Exactly solvable pieces for the spin-1/2 Heisenberg model on the star lattice with centred dodecagons, J = (1, 1, 1)

Spins 1/2 sit on the infinite star lattice with centred dodecagons. Its 2D cell has seven sites (A, B1 to B6), and B5(1,−1) is B5 shifted by (1,−1) cells. Each cell's 21 bonds form three symmetry classes:
class 1, J₁ = 1: B1–B2, B1–B3, B2–B3, B4–B5, B4–B6, B5–B6 (making triangles)
class 2, J₂ = 1: B1–B5(1,−1), B2–B4, B3–B6(1,0) (making dimers)
class 3, J₃ = 1: A–B1(0,1), A–B1(−1,1), A–B2, A–B2(0,1), A–B3, A–B3(−1,1), A–B4, A–B4(0,1), A–B5, A–B5(1,0), A–B6(1,0), A–B6(0,1) (spokes, making a connected net)
H = Σ J Sᵢ·Sⱼ counts each bond once, with ħ = 1. Bound the ground-state energy per site, e.

Decimal bounds are rounded outwards (lower ones down, upper ones up). Gaps and percentages come from the printed numbers.

Let cₖ be the mean of ⟨S·S⟩ over class k. The classes have 6/7, 3/7 and 12/7 bonds per site, so e = (6/7)c₁ + (3/7)c₂ + (12/7)c₃. An operator inequality on a small piece, averaged over its symmetry copies, constrains c₁, c₂ and c₃ in any state. Minimizing e under such constraints gives a lower bound. A piece's sites are numbered as listed, and a sum of spins shares its letter with its quantum number.

Single bonds allow −3/4 ≤ c₁, c₂, c₃ ≤ 1/4, so e ≥ −9/4, with the optimum c = (−3/4, −3/4, −3/4).

Stars.
(a) On the five-arm star {B1, B2, B3, A(0,−1), A(1,−1), B5(1,−1)}, K = S₂+…+S₆ and T = S₁+K give S₁·K = (1/2)T(T+1) − (1/2)K(K+1) − 3/8, with minimum −7/4 at (K, T) = (5/2, 2) (next −5/4 at (3/2, 1), then −3/4 at (1/2, 0)). Its bonds 1–2, 1–3 (class 1), 1–6 (class 2) and 1–4, 1–5 (class 3) give 2c₁ + c₂ + 2c₃ ≥ −7/4, which the last optimum's −15/4 violates.
(b) On the twelve-arm star {A, B2, B3, B4, B5, B1(0,1), B2(0,1), B4(0,1), B5(1,0), B6(1,0), B6(0,1), B1(−1,1), B3(−1,1)}, K = S₂+…+S₁₃ and T = S₁+K give S₁·K = (1/2)T(T+1) − (1/2)K(K+1) − 3/8, with minimum −7/2 at (K, T) = (6, 11/2) (next −3 at (5, 9/2), then −5/2 at (4, 7/2)). Its twelve bonds of class 3 give 12c₃ ≥ −7/2, which the last optimum's −9 violates.
By (a) and (b), e = (3/7)(2c₁ + c₂ + 2c₃) + (1/14)(12c₃) ≥ −3/4 − 1/4 = −1, now at c = (−11/24, −1/4, −7/24).

Simplices.
(c) On the triangle {A, B1(0,1), B5(1,0)}, T = S₁+S₂+S₃ gives S₁·S₂ + S₁·S₃ + S₂·S₃ = (1/2)T(T+1) − 9/8, with minimum −3/4 at T = 1/2 (next 3/4 at 3/2). Its bonds 2–3 (class 2) and 1–2, 1–3 (class 3) give c₂ + 2c₃ ≥ −3/4, which the last optimum's −5/6 violates.
(d) The triangle {B1, B2, A(0,−1)} has the levels of (c). Its bonds 1–2 (class 1) and 1–3, 2–3 (class 3) give c₁ + 2c₃ ≥ −3/4, which the last optimum's −25/24 violates.
(e) The triangle {B1, B2, B3} has the levels of (c). Its three bonds of class 1 give 3c₁ ≥ −3/4, which the last optimum's −11/8 violates.
By (c), (d) and (e), e = (3/7)(c₂ + 2c₃) + (3/7)(c₁ + 2c₃) + (1/7)(3c₁) ≥ −9/28 − 9/28 − 3/28 = −3/4, now at c = (−1/4, −1/4, −1/4).

Complete multipartite pieces gain nothing, as c = (−1/4, −1/4, −1/4) still satisfies all 3 inequalities kept for these pieces, which aren't listed here.

Pieces with weighted inner bonds gain nothing, as c = (−1/4, −1/4, −1/4) still satisfies all 60 inequalities kept for these pieces, which aren't listed here.

Trial states give upper bounds.
Point the spins in a plane, with A at 0°, B1 at 60°, B2 at 180°, B3 at 240°, B4 at 60°, B5 at 240°, B6 at 120°, and turn them by 0° and 60° per cell along the two axes. Then c₁ = (1/12)cos 60° + (1/12)cos 120° + (1/12)cos 180°, c₂ = (1/4)cos 120° and c₃ = (1/24)cos 60° + (1/6)cos 120° + (1/24)cos 180°, so e ≤ −17/56 < −0.3035.
Put B2, B3, B5 and B6 down and A, B1 and B4 up in every cell. Then 4 of 6, 2 of 3 and 8 of 12 bonds are antiparallel, so c = (−1/12, −1/12, −1/12) and e ≤ −1/4 = −0.25.
On each antiparallel bond, with i up and j down, now apply exp(−2iθ SˣᵢSʸⱼ), and write s = sin θ, u = cos θ. These gates commute, and a partner of spin S shortens a site's mean spin by u^(2S). Summing 2S over a site's partners gives m = 8 (A), 3 (B1, B3, B4, B6) and 4 (B2, B5). With g = uᵐ⁻¹, a gated bond's ⟨S·S⟩ is multiplied by gᵢgⱼ + s(gᵢ + gⱼ), and any other's by u^(2S) for each partner that its ends don't share:
  c₁ = (1/12)u³ − (1/12)u⁴ − (1/12)u⁵ − (1/4)su² − (1/12)su³
  c₂ = (1/12)u² − (1/6)u⁵ − (1/6)su² − (1/6)su³
  c₃ = (1/12)u⁷ − (1/12)u⁹ − (1/12)u¹⁰ − (1/12)su² − (1/12)su³ − (1/6)su⁷
At s = 0.31, c ≈ (−0.1535, −0.1452, −0.1265) and e ≤ −0.4106.
Or isolate the braced squares {B1(0,1), B2(0,1), A, B3(0,1)} and {B4(0,1), B5(0,1), A(0,1), B6(0,1)} and the bonds {B1, B3}, {B2, B4} and {B5, B6}, repeated by (1,0) and (1,−2). Rotation-averaged ground states make all other bonds vanish. On {B1(0,1), B2(0,1), A, B3(0,1)}, K = S₃+S₄ and T = S₁+S₂+K give S₁·S₂ + S₁·K + S₂·K = (1/2)T(T+1) − (1/2)K(K+1) − 3/4, with minimum −7/4 at (K, T) = (1, 0). So e ≤ (−2 × 7/4 − 3 × 3/4)/14 = −23/56 < −0.4107.

Each row keeps the pieces above it, except in the last column. Gaps run from the exact fractions above to the −23/56 of the product of pieces, relative to its magnitude.
pieces added | inequalities kept for these pieces (the strongest for each left side) | e ≥ | gap | e ≥ from these and single bonds
single bonds | 6 | −2.2500 | 448% | −2.2500
stars | 13 | −1.0000 | 143% | −1.0000
simplices | 3 | −0.7500 | 83% | −0.7500
complete multipartite pieces | 3 | −0.7500 | 83% | −1.5000
pieces with weighted inner bonds | 60 | −0.7500 | 83% | −0.7500
The last column also rests on:
  2c₁ + 2c₃ ≥ −2, from equal weights on the square {A, B1, B2, B3} (opposite corners first)
  c₁ + c₂ + 2c₃ ≥ −2, from equal weights on the square {A, B2, B3, B4} (opposite corners first)
  4c₃ ≥ −2, from equal weights on the square {A, A(1,0), B1(0,1), B5(1,0)} (opposite corners first)
  4c₁ + 2c₃ ≥ −3/2, from weights 2 (3–4) and 1 (1–3, 1–4, 2–3, 2–4) on the braced square {A, B1, B2, B3}
  c₁ + c₂ + 4c₃ ≥ −3/2, from weights 2 (3–4) and 1 (1–3, 1–4, 2–3, 2–4) on the braced square {B3, B4, A, B2}
  2c₂ + 4c₃ ≥ −3/2, from weights 2 (3–4) and 1 (1–3, 1–4, 2–3, 2–4) on the braced square {A, A(1,0), B1(0,1), B5(1,0)}
  for complete multipartite pieces, e = (3/14)(2c₁ + 2c₃) + (3/7)(c₁ + c₂ + 2c₃) + (3/28)(4c₃) ≥ −3/7 − 6/7 − 3/14 = −3/2
  for pieces with weighted inner bonds, e = (1/7)(4c₁ + 2c₃) + (2/7)(c₁ + c₂ + 4c₃) + (1/14)(2c₂ + 4c₃) ≥ −3/14 − 3/7 − 3/28 = −3/4
Of the inequalities kept in all rows together, 68 aren't printed above, as no bound in the table needs them.

So −0.7500 ≤ e ≤ −0.4107. With e ≤ −23/56, single bonds and the lettered inequalities force −0.250 ≤ c₁ ≤ 0.188; −0.292 ≤ c₃ ≤ 0.073.